Order of two Bloch levels at Y in a rectangular lattice with plane group p2mg

A particle in the infinite continuum has H = −∇² + V, with

V = −0.2 C₁ + 0.2 C₂
C₁ = cos y
C₂ = sin x sin y

The coordinates are the phases bᵢ·r of the cell's reciprocal basis, so ∇² = ∂x² + 0.75∂y², with energies in units of ħ²b₁²/2m. Reciprocal vectors G = (h, j) have integer entries, and |G|² = h² + 0.75j².

At Bloch vector k = (0, 1/2), sector A is even under (x, y) → (−x + π, y), and odd under (x + π, −y). Sector B is even under (−x + π, y) and (x + π, −y). Bound their lowest levels, E_A and E_B, and Δ = E_B − E_A.

Bounds are rounded outwards (lower ones down, upper ones up). Percentages and bounds on Δ come from the printed numbers.

Term by term V ≥ −(0.2×1 + 0.2×1) = −0.4, and subdividing the cell proves V ≥ v = −0.283.

Sector A has symmetrized waves of kinetic energy 0.1875, 1.1875, 1.6875, …, of which six are needed.

function | kinetic energy t | mean square
f₁ = sin(y/2) | 0.1875 | 1/2
f₂ = sin x cos(y/2) | 1.1875 | 1/4
f₃ = sin(3y/2) | 1.6875 | 1/2
f₄ = sin x cos(3y/2) | 2.6875 | 1/4
f₅ = sin(5y/2) | 4.6875 | 1/2
f₆ = sin x cos(5y/2) | 5.6875 | 1/4

C₁f₁ = −(1/2) f₁ + (1/2) f₃
C₂f₁ = (1/2) f₂ − (1/2) f₄
Vf₁ = 0.1 f₁ + 0.1 f₂ − 0.1 f₃ − 0.1 f₄
C₁f₃ = (1/2) f₁ + (1/2) f₅
C₂f₃ = (1/2) f₂ − (1/2) f₆
Vf₃ = −0.1 f₁ + 0.1 f₂ − 0.1 f₅ − 0.1 f₆

So f₁ has energy θ = 0.1875 + 0.1 = 0.2875, and squared couplings (after normalization) w₂ = 0.1²/2 = 0.005, w₃ = 0.1² = 0.01 and w₄ = 0.1²/2 = 0.005. Orthogonal to f₁ and f₃, H ≥ t + v ≥ 1.1875 − 0.283 = 0.9045. So E = 0.269 is a lower bound if the Schur complement of H − E on f₁ and f₃ is nonnegative. Each other function lowers that by at most the product of its couplings over t + v − E, which leaves 1/2 × [[a, b], [b, c]], with
a = 0.0185 − 0.005/0.6355 − 0.005/2.1355 ≥ 0.00829
c = 1.4185 − 0.005/0.6355 − 0.01/4.1355 − 0.005/5.1355 ≥ 1.40724
|b| = |−0.1 − 0.005/0.6355| ≤ 0.10787
As a > 0 and ac ≥ b², E_A ≥ 0.269. From above, f₁ + u f₃ has energy (0.2875 − 0.2 u + 1.6875 u²)/(1 + u²), and u = 0.071 gives E_A ≤ 0.2804.

Sector B starts at t = 0.1875, 1.1875, 1.6875, …, of which six are needed.

function | t | mean square
g₁ = cos(y/2) | 0.1875 | 1/2
g₂ = sin x sin(y/2) | 1.1875 | 1/4
g₃ = cos(3y/2) | 1.6875 | 1/2
g₄ = sin x sin(3y/2) | 2.6875 | 1/4
g₅ = cos(5y/2) | 4.6875 | 1/2
g₆ = sin x sin(5y/2) | 5.6875 | 1/4

C₁g₁ = (1/2) g₁ + (1/2) g₃
C₂g₁ = (1/2) g₂ + (1/2) g₄
Vg₁ = −0.1 g₁ + 0.1 g₂ − 0.1 g₃ + 0.1 g₄
C₁g₃ = (1/2) g₁ + (1/2) g₅
C₂g₃ = −(1/2) g₂ + (1/2) g₆
Vg₃ = −0.1 g₁ − 0.1 g₂ − 0.1 g₅ + 0.1 g₆

Here θ = 0.1875 − 0.1 = 0.0875, and w₂ = 0.1²/2 = 0.005, w₃ = 0.1² = 0.01 and w₄ = 0.1²/2 = 0.005. Keeping g₁ and g₃, with E = 0.0738 below 1.1875 − 0.283:
a = 0.0137 − 0.005/0.8307 − 0.005/2.3307 ≥ 0.00553
c = 1.6137 − 0.005/0.8307 − 0.01/4.3307 − 0.005/5.3307 ≥ 1.60443
|b| = |−0.1 + 0.005/0.8307| ≤ 0.09399
As a > 0 and ac ≥ b², E_B ≥ 0.0738. From above, g₁ + u g₃ has energy (0.0875 − 0.2 u + 1.6875 u²)/(1 + u²), and u = 0.062 gives E_B ≤ 0.0813.

So far −0.2066 ≤ Δ ≤ −0.1877, which already puts B lower. Now let P project on a sector's n functions of least kinetic energy, listed above or not. Ritz's upper bound ignores the rest. Schur's lower bound keeps the couplings to them, but lowers V to −0.283 among them. Aronszajn's lowers W = V + 0.283 ≥ 0 to WP(PWP)⁻¹PW, and also bounds the second level, which Temple's inequality needs.

sector | n | Ritz (upper) | Schur | Aronszajn | Temple | (upper − best lower)/splitting | time
A | 1 | 0.288 | 0.268 | 0.269 | 0.256 | 9.7% | 3 ms
A | 3 | 0.2734 | 0.2715 | 0.2716 | 0.2685 | 0.92% | 3 ms
A | 8 | 0.27178048 | 0.27178029 | 0.27178029 | 0.27177863 | 9.7×10⁻⁵% | 3 ms
B | 1 | 0.088 | 0.071 | 0.073 | 0.063 | 7.6% | 4 ms
B | 3 | 0.0777 | 0.0751 | 0.0752 | 0.0727 | 1.3% | 3 ms
B | 8 | 0.07541026 | 0.07540997 | 0.07540997 | 0.07540830 | 0.00015% | 3 ms

Hence −0.19637051 ≤ Δ ≤ −0.19637003, and B is lower. Among all the levels at this k (uncertified), E_A is band 2 and E_B is band 1.

First-order perturbation theory gives Δ = −0.2. Second order gives 0.2875 − 0.005/1 − 0.01/1.5 − 0.005/2.5 ≈ 0.27383 for A, which is provably too high, by about 1.0% of |Δ|. For B it gives 0.0875 − 0.005/1 − 0.01/1.5 − 0.005/2.5 ≈ 0.07383, which is provably too low, by about 0.80% of |Δ|.

Against E_B ≈ 0.075410, at n = 3 the Ritz value, 0.077644, is 0.002234 too high and the Schur bound, 0.075143, is 0.000267 too low. The omitted part of the state has mean kinetic energy 2.7 and mean potential −0.01 (uncertified), where the bound assumes −0.283. Giving every omitted function the least of their kinetic energies, 2.6875, makes the Schur bound 0.075128, which multiplies its error by 1.1. Using the floor −0.4 instead makes the Schur bound 0.075011, which multiplies its error by 1.5.